Ising model on the Shastry–Sutherland lattice, with J₁, J₂, J₃, J₄, J₅ and J₆

The infinite Shastry–Sutherland lattice has sites (1,−2), (−2,−1), (2,1), (−1,2), repeated with periods (6,0) and (0,6), with metric R² = x² + y². Each site has a spin σ = ±1, and H = Σ J σᵢσⱼ, counting each pair once, with couplings labelled by symmetry class.

class | R² | example | pairs per site
1 | 8 | (4,−1) to (2,1) | 1/2
2 | 10 | (2,1) to (−1,2) | 2
3 | 20 | (−2,−1) to (2,1) | 1
4 | 32 | (1,−2) to (5,2) | 1/2
5 | 34 | (1,−2) to (−4,1) | 2
6 | 36 | (−4,1) to (2,1) | 2

Bound the ground-state energy per site, E₀, for (J₁, J₂, J₃, J₄, J₅, J₆) = (−5, 5, −3, −4, −4, 4), (8, 6, 5, 4, 5, 2), (4, 1, 1, −2, −1, 1) and (10, 3, 5, 2, −6, 2).

With spatial averages C = ⟨σᵢσⱼ⟩, the energy per site is E = (1/2)J₁C₁ + 2J₂C₂ + J₃C₃ + (1/2)J₄C₄ + 2J₅C₅ + 2J₆C₆. An inequality that holds in every state of a small cluster can be averaged over all the cluster's symmetry images. That makes it a linear constraint on these moments in any configuration, periodic or not. Below, a, b, c, … are the values on a cluster's sites, in order, and brackets give the classes of their pairs. Each step adds a constraint that the last optimum violates, and minimizes E again. The steps were picked from a wider search, with the final certificate known.

For (−5, 5, −3, −4, −4, 4), E = −(5/2)C₁ + 10C₂ − 3C₃ − 2C₄ − 8C₅ + 8C₆. Term by term, E ≥ −67/2 at the moments (C₁, C₂, C₃, C₄, C₅, C₆) = (1, −1, 1, 1, 1, −1).
On the triangle a (1,−2), b (2,1), c (1,4) [ab, bc in class 2; ac in 6], ⟨(a+b+c)²⟩ = 3 + 4C₂ + 2C₆ ≥ 1, as the sum is odd, so L₁ = 1 + 2C₂ + C₆ ≥ 0. It was −2 at the last optimum; now linear programming gives E ≥ −47/2 at (1, 0, 1, 1, 1, −1).
On the triangle a (1,−2), b (−4,1), c (1,4) [ab, bc in 5; ac in 6], (a−b+c)² ≥ 1 gives L₂ = 1 − 2C₅ + C₆ ≥ 0. It was −2; now E ≥ −35/2 at (1, −1, 1, 1, 1, 1).
On (4,−1), (2,1), (−1,2) [ab in 1; bc in 2; ac in 5], (b+c−a)² ≥ 1 gives L₃ = 1 − C₁ + C₂ − C₅ ≥ 0. It was −2; now E ≥ −31/2 at (1, 0, 1, 1, 0, −1).
On (1,−2), (−1,2), (5,2) [ab in 3; ac in 4; bc in 6], (b+c−a)² ≥ 1 gives L₄ = 1 − C₃ − C₄ + C₆ ≥ 0. It was −2; now E ≥ −25/2 at (−1, −1, 1, 1, 1, 1).
On (−2,−1), (2,1), (1,4) [bc in 2; ab in 3; ac in 5], (b+c−a)² ≥ 1 gives L₅ = 1 + C₂ − C₃ − C₅ ≥ 0. It was −2; now E ≥ −23/2 at (1, 0, 1, −1, 0, −1).
On (1,−2), (−1,2), (1,4) [bc in 1; ab in 3; ac in 6], (a−b+c)² ≥ 1 gives L₆ = 1 − C₁ − C₃ + C₆ ≥ 0. It was −2; now E ≥ −67/6 at (1/3, −1/3, 1/3, 1/3, 1/3, −1/3).
The certificate is E + 67/6 = (41/12)L₁ + (29/12)L₂ + (7/3)L₃ + 2L₄ + (5/6)L₅ + (1/6)L₆, in which no term is negative. From above, a search of periodic cells suggests σ = +1 only where x − y ≡ 0, 1, 8 mod 9 (12-site cell). Per cell 2 of 6, 16 of 24, 4 of 12, 2 of 6, 8 of 24 and 16 of 24 pairs are antiparallel, which matches the optimum, so E₀ = −67/6.
Relative to the ordering energy (a uniformly random configuration’s energy minus this one’s), 67/6, the gap went 200%, 110%, 57%, 39%, 12%, 3.0%, 0, and dropping one constraint reopens it to 61% (L₁), 43% (L₂), 21% (L₃), 12% (L₄), 12% (L₅) or 3.0% (L₆). For general couplings the multipliers are (J₁ + 8J₂ + 2J₃ + J₄ + 4J₅ + 8J₆)/12 on L₁, (J₁ − 4J₂ + 2J₃ + J₄ − 8J₅ + 8J₆)/12 on L₂, (J₂ + J₃ − J₁ − J₄ − J₅ − 2J₆)/3 on L₃, −J₄/2 on L₄, (J₁ + 2J₂ − 4J₃ + J₄ − 2J₅ − 4J₆)/6 on L₅ and (2J₄ + 2J₅ + 4J₆ − J₁ − 2J₂ − 2J₃)/6 on L₆. Varying J₂ alone, the proof holds for 5/2 ≤ J₂ ≤ 11/2. Below 5/2 the structure is beaten by σ = −1 only where x − y ≡ 1 mod 4 (8-site cell), with moments (1, 0, −1, 1, 0, −1). Above 11/2 it is beaten by σ = −1 only where x − y ≡ 1, 3 mod 8 (16-site cell), with moments (0, −1/2, 0, 1, 1/2, 0).

For (8, 6, 5, 4, 5, 2), E = 4C₁ + 12C₂ + 5C₃ + 2C₄ + 10C₅ + 4C₆. With L₁ to L₆, E ≥ −29 at (−1, −1, −1, −1, −1, 1).
On the sites of L₅, (a+b+c)² ≥ 1 gives L₇ = 1 + C₂ + C₃ + C₅ ≥ 0. It was −2; now E ≥ −20 at (−1, 0, 0, −1, −1, −1).
On the sites of L₂, (a+b+c)² ≥ 1 gives L₈ = 1 + 2C₅ + C₆ ≥ 0. It was −2; now E ≥ −19 at (−1, −1, 1, −1, −1, 1).
On (2,1), (−1,2), (1,4) [bc in 1; ab, ac in 2], (a+b+c)² ≥ 1 gives L₉ = 1 + C₁ + 2C₂ ≥ 0. It was −2; now E ≥ −15 at (−1, 0, −1, −1, 0, −1).
On the sites of L₄, (a+b+c)² ≥ 1 gives L₁₀ = 1 + C₃ + C₄ + C₆ ≥ 0. It was −2; now E ≥ −13 at (−1, 0, −1/3, −1, −2/3, 1/3).
On (4,−1), (−1,2), (1,4) [bc in 1; ab, ac in 5], (a+b+c)² ≥ 1 gives L₁₁ = 1 + C₁ + 2C₅ ≥ 0. It was −4/3, but (0, −1/2, 0, −1, −1/2, 0) still reaches −13.
On (1,−2), (2,1), (5,2) [ab, bc in 2; ac in 4], (a+b+c)² ≥ 1 gives L₁₂ = 1 + 2C₂ + C₄ ≥ 0. It was −1; now E ≥ −37/3 at (−1/3, −1/3, −1/3, −1/3, −1/3, −1/3).
On a (1,−2), b (4,−1), c (2,1), d (−1,2), e (5,2) [bc in 1; ab, ac, be, cd, ce in 2; ad in 3; ae in 4; bd in 5; de in 6], ⟨(a+b+c+d+e)²⟩ = 5 + 2C₁ + 10C₂ + 2C₃ + 2C₄ + 2C₅ + 2C₆ ≥ 1, so L₁₃ = 2 + C₁ + 5C₂ + C₃ + C₄ + C₅ + C₆ ≥ 0. It was −4/3; now E ≥ −11 at (−1, 0, −1, 1, 0, −1).
On a (1,−2), b (−2,−1), c (4,−1), d (2,1), e (−1,2), f (5,2), g (1,4), k (−2,5), add these lines, whose means follow the arrows:
  2(cd + eg) → 4C₁
  2(ab + ac + ad + be + cf + de + df + dg) → 16C₂
  2(ae + bd + fg) → 6C₃
  3af → 3C₄
  2(bg + ce + cg) → 6C₅
  2(ag + bc + ef) → 6C₆
  2bf − (ak + fk) → 0, in a further class 7, with R² = 58
Over 2⁸ states the least sum is −7, so L₁₄ = 7 + 4C₁ + 16C₂ + 6C₃ + 3C₄ + 6C₅ + 6C₆ ≥ 0. It was −6; now E ≥ −26/3 at (1/3, −1/3, 0, −1/3, −2/3, 1/3).
The certificate is E + 26/3 = (11/6)L₇ + (5/6)L₈ + (5/3)L₁₁ + (1/12)L₁₂ + (2/3)L₁₃ + (5/12)L₁₄. Take σ = −1 only at (4,−13), (4,−7), (1,−2), (2,1), (8,1), (14,1), (−7,2), (−1,2), (1,4), (−8,5), (1,10), (1,16), with periods (6,6), (18,−18) (24-site cell). Per cell 4 of 12, 32 of 48, 12 of 24, 8 of 12, 40 of 48 and 16 of 48 pairs are antiparallel, which matches the optimum, so E₀ = −26/3.
Relative to the ordering energy, 26/3, the gap went 235%, 131%, 119%, 73%, 50%, 50%, 42%, 27%, 0, and dropping one constraint reopens it to 27% (L₇), 6.4% (L₈), 38% (L₁₁), 0.38% (L₁₂), 3.8% (L₁₃) or 27% (L₁₄). As C₅ = −2/3 + (1/3)L₇ + (1/3)L₈ + (1/6)L₁₁ + (1/12)L₁₂ + (1/6)L₁₃ − (1/12)L₁₄, any configuration within ε of E₀ has −2/3 − (1/5)ε ≤ C₅ ≤ −2/3 + ε.

For (4, 1, 1, −2, −1, 1), E = 2C₁ + 2C₂ + C₃ − C₄ − 2C₅ + 2C₆. With L₁ to L₁₄, E ≥ −16/3 at (−1, 0, −1, 1, 1/3, −1/3).
On the sites of L₁₁, (b+c−a)² ≥ 1 gives L₁₅ = 1 + C₁ − 2C₅ ≥ 0. It was −2/3; now E ≥ −21/4 at (−1, 3/8, −1, 1, 0, −1).
On the sites of L₆, (a+b+c)² ≥ 1 gives L₁₆ = 1 + C₁ + C₃ + C₆ ≥ 0. It was −2; now E ≥ −4 at (−1/3, −1/3, −1/3, 1, 1/3, −1/3).
On a (1,−2), b (−2,−1), c (2,1), d (−1,2), e (1,4) [de in 1; ab, ac, bd, cd, ce in 2; ad, bc in 3; be in 5; ae in 6], ⟨(a+b+c+d+e)²⟩ = 5 + 2C₁ + 10C₂ + 4C₃ + 2C₅ + 2C₆ ≥ 1, so L₁₇ = 2 + C₁ + 5C₂ + 2C₃ + C₅ + C₆ ≥ 0. It was −2/3; now E ≥ −56/15 at (−1/3, −1/5, −1/3, 1, 1/3, −1/3).
On a (1,−2), b (−2,−1), c (4,−1), d (2,1), e (−1,2), f (5,2), g (1,4), k (7,4), add:
  2(cd + eg + fk) → 6C₁
  2(ab + be + de) + ac + ad − (cf + df) → 6C₂
  2(ae + bd) + fg → 5C₃
  −af → −C₄
  −2(cg + ck + dk) → −6C₅
  2(bc + gk) + ag → 5C₆
Over 2⁸ states the least sum is −9, so L₁₈ = 9 + 6C₁ + 6C₂ + 5C₃ − C₄ − 6C₅ + 5C₆ ≥ 0. It was −8/15; now E ≥ −18/5 at (−3/5, −1/5, −1/5, 1, 1/5, −1/5).
The certificate is E + 18/5 = (1/2)L₄ + (1/10)L₉ + (1/10)L₁₅ + (3/10)L₁₈ + (1/5)(1 − C₄). Take σ = −1 only where 4x + 3y ≡ 1, 2, 4, 5, 8, 10, 13, 14, 16, 17 mod 30 (20-site cell). Per cell 8 of 10, 24 of 40, 12 of 20, 0 of 10, 16 of 40 and 24 of 40 pairs are antiparallel, which matches the optimum, so E₀ = −18/5.
Relative to the ordering energy, 18/5, the gap went 48%, 46%, 11%, 3.7%, 0, and dropping one constraint reopens it to 11% (L₄), 3.2% (L₁₅) or 3.7% (L₁₈). Dropping just L₉ costs nothing. The simpler choice of σ = −1 only where 2x + 3y ≡ 1, 2, 4, 5, 7, 8, 10, 11 mod 24 (16-site cell) has moments (−1/2, −1/4, 0, 1/2, 1/4, −1/2), so the certificate's nonzero term is 1 − C₄ = 1/2, and it lies (1/5)·(1/2) = 1/10 above the lower bound.

For (10, 3, 5, 2, −6, 2), E = 5C₁ + 6C₂ + 5C₃ + C₄ − 12C₅ + 4C₆. With L₁ to L₁₈, E ≥ −59/5 at (1/5, −1/5, −1, −1/5, 3/5, 1/5).
On (1,−2), (2,1), (−1,2) [ab, bc in 2; ac in 3], (a+b+c)² ≥ 1 gives L₁₉ = 1 + 2C₂ + C₃ ≥ 0. It was −2/5; now E ≥ −11 at (−1/7, −1/7, −5/7, −1/7, 3/7, −1/7).
On a (1,−2), b (2,1), c (−1,2), d (5,2), e (1,4) [ce in 1; ab, bc, bd, be in 2; ac, de in 3; ad in 4; ae, cd in 6], ⟨(a+b+c+d+e)²⟩ = 5 + 2C₁ + 8C₂ + 4C₃ + 2C₄ + 4C₆ ≥ 1, so L₂₀ = 2 + C₁ + 4C₂ + 2C₃ + C₄ + 2C₆ ≥ 0. It was −4/7, but (0, 0, −1, 0, 1/2, 0) still reaches −11.
On the sites of L₅, (a+b−c)² ≥ 1 gives L₂₁ = 1 − C₂ + C₃ − C₅ ≥ 0. It was −1/2; now E ≥ −73/7 at (−1/7, −1/7, −5/7, 3/7, 3/7, −1/7).
On a (4,−7), b (−1,−4), c (5,−4), d (1,−2), e (7,−2), f (4,−1), g (10,−1), k (−4,1), l (2,1), m (−1,2), o (5,2), p (1,4), r (7,4), s (2,7), add:
  4(bd + or) + 2(ce + mp) → 12C₁
  ac + eg + km + ps − (df + dl + fo + lo) → 0, in class 2
  3(cd + dm + eo + op) → 12C₃
  −(ad + ae + cg + dk + go + kp + ms + os) − 2(ab + bf + bk + bl + cl + el + fm + fp + fr + gr + lr + rs) → −32C₅
  2(bc + bm + er + pr) + af + co + de + dp + fg + kl + ls + mo → 16C₆
  2(cm + ep) − 2(ag + ks) → 0, in a further class 9, with R² = 72
Over 2¹⁴ states the least sum is −24, so L₂₂ = 6 + 3C₁ + 3C₃ − 8C₅ + 4C₆ ≥ 0. It was −4/7; now E ≥ −31/3 at (0, −1/6, −2/3, 0, 1/2, 0).
On the sites of L₁₇, ⟨(a+b+c+d−e)²⟩ = 5 − 2C₁ + 6C₂ + 4C₃ − 2C₅ − 2C₆ ≥ 1, so L₂₃ = 2 − C₁ + 3C₂ + 2C₃ − C₅ − C₆ ≥ 0. It was −1/3; now E ≥ −91/9 at (−1/9, −2/9, −5/9, 1/3, 4/9, −1/9).
The certificate is E + 91/9 = (4/9)L₂ + 3L₁₅ + L₂₀ + (5/9)L₂₂ + (2/3)L₂₃. Take σ = −1 only at (−2,−7), (10,−7), (8,−5), (−1,−4), (5,−4), (−5,−2), (4,−1), (10,−1), (2,1), (−1,2), (5,2), (7,4), (−2,5), (10,5), (2,7), (−7,8), (5,8), (−5,10), with periods (18,0), (0,18) (36-site cell). Per cell 10 of 18, 44 of 72, 28 of 36, 6 of 18, 20 of 72 and 40 of 72 pairs are antiparallel, which matches the optimum, so E₀ = −91/9.
Relative to the ordering energy, 91/9, the gap went 17%, 8.8%, 8.8%, 3.1%, 2.2%, 0, and dropping one constraint reopens it to 1.6% (L₂), 29% (L₁₅), 6.6% (L₂₀), 3.1% (L₂₂) or 2.2% (L₂₃). For general couplings the multipliers are (14J₂ + 16J₆ − 5J₁ − 14J₃ − 3J₄ − 10J₅)/18 on L₂, (J₁ + 2J₂ − 2J₃ + J₄ − 2J₅ − 4J₆)/4 on L₁₅, (J₁ + 6J₂ − 2J₃ − 7J₄ + 2J₅ + 4J₆)/16 on L₁₇, J₄/2 on L₂₀, (J₁ − 10J₂ + 10J₃ − 3J₄ + 2J₅ + 4J₆)/36 on L₂₂ and (2J₂ + 10J₃ + 3J₄ − 5J₁ − 10J₅ − 20J₆)/48 on L₂₃. Varying J₂ alone, the proof holds for 3 ≤ J₂ ≤ 5. Above 5 the structure is beaten by σ = −1 only where y ≡ 1, 5, 8, 10 mod 12 (8-site cell), with moments (0, −1/2, 0, 0, 1/2, 0).

The searches whose results were kept took 0.6 s.